Freezing one spin at a time: a lower bound for a heptagonal bipyramid in the Hubbard model

The nine sites have one orbital each, and the 21 bonds are 1–2–…–8, 1–7, 1–8, 1–9, 2–8, 2–9, 3–8, 3–9, 4–8, 4–9, 5–8, 5–9, 6–8, 6–9 and 7–9. The Hamiltonian is H = −t Σ hᵢⱼ + U Σ nᵢ↑nᵢ↓, where hᵢⱼ = Σσ (c†ᵢσ cⱼσ + h.c.) hops along a bond. Here t = 1 and U = 3, so energies are in units of t.

We bound E₀, the lowest energy of this finite lattice model with six electrons, from below using only 9×9 matrices.

Bounds are rounded outwards (lower ones down, upper ones up), unless marked “about”. Gaps and percentages come from the printed numbers.

The one-electron levels are −4.873, −1.247 (twice), 0, 0.445 (twice), 1.802 (twice) and 2.873, so six free electrons close a shell below a gap of 1.247. Minimizing the one-body part and the interaction separately gives about −14.73. From above, the best determinant found gives −11.582 and a Lanczos vector of spin 0 over 7056 determinants gives E₀ ≤ −12.276, a correlation energy of 0.694.

Every multiplet has a state with three electrons of each spin. Write H = H↑ + H↓, where H↑ has the up spins' one-body terms and half of the interaction. The down electrons don't move in H↑ (a Falicov–Kimball model), so its minimum is found by freezing them on three sites, raising those by 1.5, and filling the lowest three levels. H↓ has the same minimum. There are 84 patterns, in 8 symmetry classes, and all were bounded in interval arithmetic in <0.01 s. A bond is cut if just one of its ends holds a frozen electron.

frozen on | equivalent patterns | bonds cut | moving electrons there | energy ≥
{1, 8, 9} | 7 | 14 | 0.49 | −6.4591
{1, 3, 8} | 14 | 11 | 0.51 | −6.3261
{1, 4, 8} | 14 | 11 | 0.53 | −6.2818
{1, 2, 8} | 14 | 9 | 0.53 | −6.2785
{1, 3, 5} | 7 | 12 | 0.58 | −6.1253
{1, 2, 4} | 14 | 10 | 0.59 | −6.0913
{1, 2, 3} | 7 | 8 | 0.68 | −6.0310
{1, 2, 5} | 7 | 10 | 0.75 | −5.9597

With {1, 8, 9} frozen, the filled levels are −4.264, −1.247 and −0.948, and the next is 0.445. No pattern cuts more than its 14 bonds. Before rounding, the filled levels add up to the table's first energy, so E₀ ≥ 2×(−6.4591) = −12.9182. That closes 74% of the distance from −14.73 to the upper bound and leaves 93% of the correlation energy.

Nothing yet makes the frozen and the moving electrons share one density, as the two spins do at Sᶻ = 0 in any multiplet. Adding Σ wᵢ(nᵢ↑ − nᵢ↓) to H↑ and subtracting it from H↓ leaves H unchanged, and keeps the halves mirror images. A moving electron now pays wᵢ and a frozen one −wᵢ. The table gives mean densities per spin and site for the pattern above, each rounded on its own, and tuned values of w, with w₁ = 0.

equivalent sites | frozen | moving | trial state | w
1, 2, 3, 4, 5, 6, 7 | 1/7 | 0.39 | 0.37 | 0
8, 9 | 1 | 0.15 | 0.20 | −0.19

lowest patterns now | bonds cut | filled levels' sum ≥ | Σw over the pattern | energy ≥
{1, 3, 8} | 11 | −6.3958 | −0.19 | −6.2058
{1, 3, 5} | 12 | −6.2033 | 0 | −6.2033
{1, 2, 4} | 10 | −6.1698 | 0 | −6.1698
{1, 4, 8} | 11 | −6.3506 | −0.19 | −6.1606
{1, 2, 8} | 9 | −6.3490 | −0.19 | −6.1590
{1, 8, 9} | 14 | −6.5163 | −0.38 | −6.1363

So E₀ ≥ 2×(−6.2058) = −12.4116, and the gap shrinks by 79%, to 20% of the correlation energy. For other U and electron numbers N the same steps give:

U | N | a lowest pattern at w = 0 | bonds cut | E₀ ≥ | with tuned w | E₀ ≤ (determinant)
−4 | 6 | {1, 3, 5} | 12 | −21.189 | −20.871 | −19.232
0.5 | 6 | {1, 8, 9} | 14 | −14.375 | −14.238 | −14.206
2 | 6 | {1, 8, 9} | 14 | −13.440 | −13.023 | −12.629
4 | 6 | {1, 8, 9} | 14 | −12.463 | −11.912 | −10.588
8 | 6 | {1, 8, 9} | 14 | −11.111 | −10.829 | −8.432
16 | 6 | {1, 2, 8} | 9 | −9.996 | −9.984 | −6.652
3 | 2 | {1} | 4 | −9.536 | −9.452 | −9.374
3 | 4 | {1, 4} | 8 | −11.742 | −11.680 | −11.338
3 | 8 | {1, 2, 4, 6} | 14 | −11.344 | −11.259 | −9.709
3 | 10 | {1, 2, 3, 5, 6} | 14 | −7.471 | −7.336 | −5.845
3 | 12 | {1, 2, 4, 5, 8, 9} | 10 | −1.999 | −1.986 | −0.954